The spinless Salpeter equation for a particle of mass 1 in a hollow Gaussian well

In the continuum in three dimensions (ħ = c = 1), H = √(p² + 1) + V(r), with V = −0.1r²e^(−0.08r²). Bound the lowest level E for ℓ = 0, 1 and 2. Gaps are relative to the binding energy below 1.

Bounds are rounded outwards (lower ones down, upper ones up). Gaps and other percentages come from the printed numbers.

Two local substitutes for the root give lower bounds. One is Herbst's inequality, which in the sector ℓ is |p| ≥ C/r with C = 2Γ(ℓ/2 + 1)²/Γ(ℓ/2 + ½)². It's applied after √(p² + 1) ≥ s|p| + √(1 − s²) for any s in [0, 1]. The other uses that the square root is operator monotone: for any φ(r), 1 + p² ≥ M = 1 + φ′ + (2ℓ + 2)φ/r − φ², so H ≥ V + √M if M ≥ 0. From above, the root lies below each tangent (1 + p² + μ²)/(2μ), which gives a Schrödinger operator, and Ritz's method can take it exactly in momentum space. All bounds are proved in interval arithmetic. Brackets show the gap to the best bound on the other side.

For ℓ = 0, where the binding energy is about 0.296 (uncertified):
- With C = 2/π and s = 0.18, V + 0.18C/r ≥ −0.4278, with its minimum at r ≈ 3.6, and the mass adds about 0.9837, so E ≥ 0.555 (50%).
- φ = 0.7r/√(100 + r²) gives M = 1 + 2.1/√(100 + r²) − 0.49r²/(100 + r²) − 0.7r²/(100 + r²)^(3/2) and E ≥ 0.605 (33%), tightest at r ≈ 3.7.
- φ = 5r/√(100 + r²) − 5.6r/(10 + r) gives M = 1 + 15/√(100 + r²) − 16.8/(10 + r) − 25r²/(100 + r²) + 56r²/((10 + r)√(100 + r²)) + 5.6r/(10 + r)² − 31.36r²/(10 + r)² − 5r²/(100 + r²)^(3/2) and E ≥ 0.629 (25%), tightest at r ≈ 3.6.
- The best φ solves a Klein–Gordon problem: a validated node count shows 1 + p² ≥ max(0.70293 − V, 0)², so E ≥ 0.70293 (0.30%).
- The nonrelativistic tangent μ = 1 adds 1 to the level of p²/2 + V, at most −0.289437, so E ≤ 0.71057 (2.6%).
- The tangent μ = 1.081 adds about 1.003035 to the level of p²/2.162 + V, at most −0.295618, so E ≤ 0.70742 (1.5%).
- The radial function e^(−0.36r) has ⟨V⟩ ≈ −0.287854 and ⟨p²⟩ = 0.1296, so Jensen's inequality would put its kinetic term below 1.062827. Its momentum density, ∝ p²/(p² + 0.1296)⁴, gives about 1.059392, so E ≤ 0.77154 (23%).
- Polynomials of 4, 6 and 8 terms times e^(−1.5r) give E ≤ 0.71958, 0.70404 and 0.70383 (1.3 s).
So 0.70293 ≤ E ≤ 0.70383, a gap of 0.30%. The last Ritz step gained 23% of that.

For ℓ = 1, where the binding energy is about 0.219 (uncertified):
- With C = π/2 and s = 0.39, V + 0.39C/r ≥ −0.2938, with its minimum at r ≈ 3.8, and the mass adds about 0.9208, so E ≥ 0.627 (70%).
- φ = 0.7r/√(25 + r²) gives M = 1 + 3.5/√(25 + r²) − 0.49r²/(25 + r²) − 0.7r²/(25 + r²)^(3/2) and E ≥ 0.700 (37%), tightest at r ≈ 3.9.
- φ = 4r/√(25 + r²) − 4.4r/(5 + r) gives M = 1 + 20/√(25 + r²) − 22/(5 + r) − 16r²/(25 + r²) + 35.2r²/((5 + r)√(25 + r²)) + 4.4r/(5 + r)² − 19.36r²/(5 + r)² − 4r²/(25 + r²)^(3/2) and E ≥ 0.717 (29%), tightest at r ≈ 4.2.
- The best φ gives E ≥ 0.78056 (0.32%).
- The nonrelativistic tangent μ = 1 adds 1 to the level of p²/2 + V, at most −0.203914, so E ≤ 0.79609 (7.1%).
- The tangent μ = 1.15 adds about 1.009783 to the level of p²/2.3 + V, at most −0.224475, so E ≤ 0.78531 (2.2%).
- The radial function r e^(−0.53r) has ⟨V⟩ ≈ −0.300779 and ⟨p²⟩ = 0.2809, so Jensen's inequality would put its kinetic term below 1.131769. Its momentum density, ∝ p⁴/(p² + 0.2809)⁶, gives about 1.125496, so E ≤ 0.82472 (20%).
- Polynomials of 4, 6 and 8 terms times r e^(−1.5r) give E ≤ 0.78281, 0.78154 and 0.78127 (1.4 s).
So 0.78056 ≤ E ≤ 0.78127, a gap of 0.32%. The last Ritz step gained 38% of that.

For ℓ = 2, where the binding energy is about 0.115 (uncertified):
- With C = 8/π and s = 0.53, V + 0.53C/r ≥ −0.1091, with its minimum at r ≈ 4.1, and the mass adds about 0.8480, so E ≥ 0.738 (128%).
- φ = 16.7r/(100 + r²) gives M = 1 + 116.9/(100 + r²) − 312.29r²/(100 + r²)² and E ≥ 0.832 (47%), tightest at r ≈ 4.2 and 15.
- φ = 24r/(100 + r²) − 0.51r/(5 + r) gives M = 1 − 3.57/(5 + r) + 0.51r/(5 + r)² − 0.2601r²/(5 + r)² + 168/(100 + r²) + 24.48r²/((5 + r)(100 + r²)) − 624r²/(100 + r²)² and E ≥ 0.840 (40%), tightest at r ≈ 4.2 and 13.
- The best φ gives E ≥ 0.88488 (0.59%).
- The nonrelativistic tangent μ = 1 adds 1 to the level of p²/2 + V, at most −0.086306, so E ≤ 0.91370 (25%).
- The tangent μ = 1.23 adds about 1.021504 to the level of p²/2.46 + V, at most −0.130473, so E ≤ 0.89104 (5.4%).
- The radial function r² e^(−0.67r) has ⟨V⟩ ≈ −0.284172 and ⟨p²⟩ = 0.4489, so Jensen's inequality would put its kinetic term below 1.203703. Its momentum density, ∝ p⁶/(p² + 0.4489)⁸, gives about 1.194964, so E ≤ 0.91080 (23%).
- Polynomials of 4, 6 and 8 terms times r² e^(−r) give E ≤ 0.88773, 0.88601 and 0.88556 (1.3 s).
So 0.88488 ≤ E ≤ 0.88556, a gap of 0.59%.

The step from ℓ = 0 to ℓ = 1 is therefore between 0.0767 and 0.0784.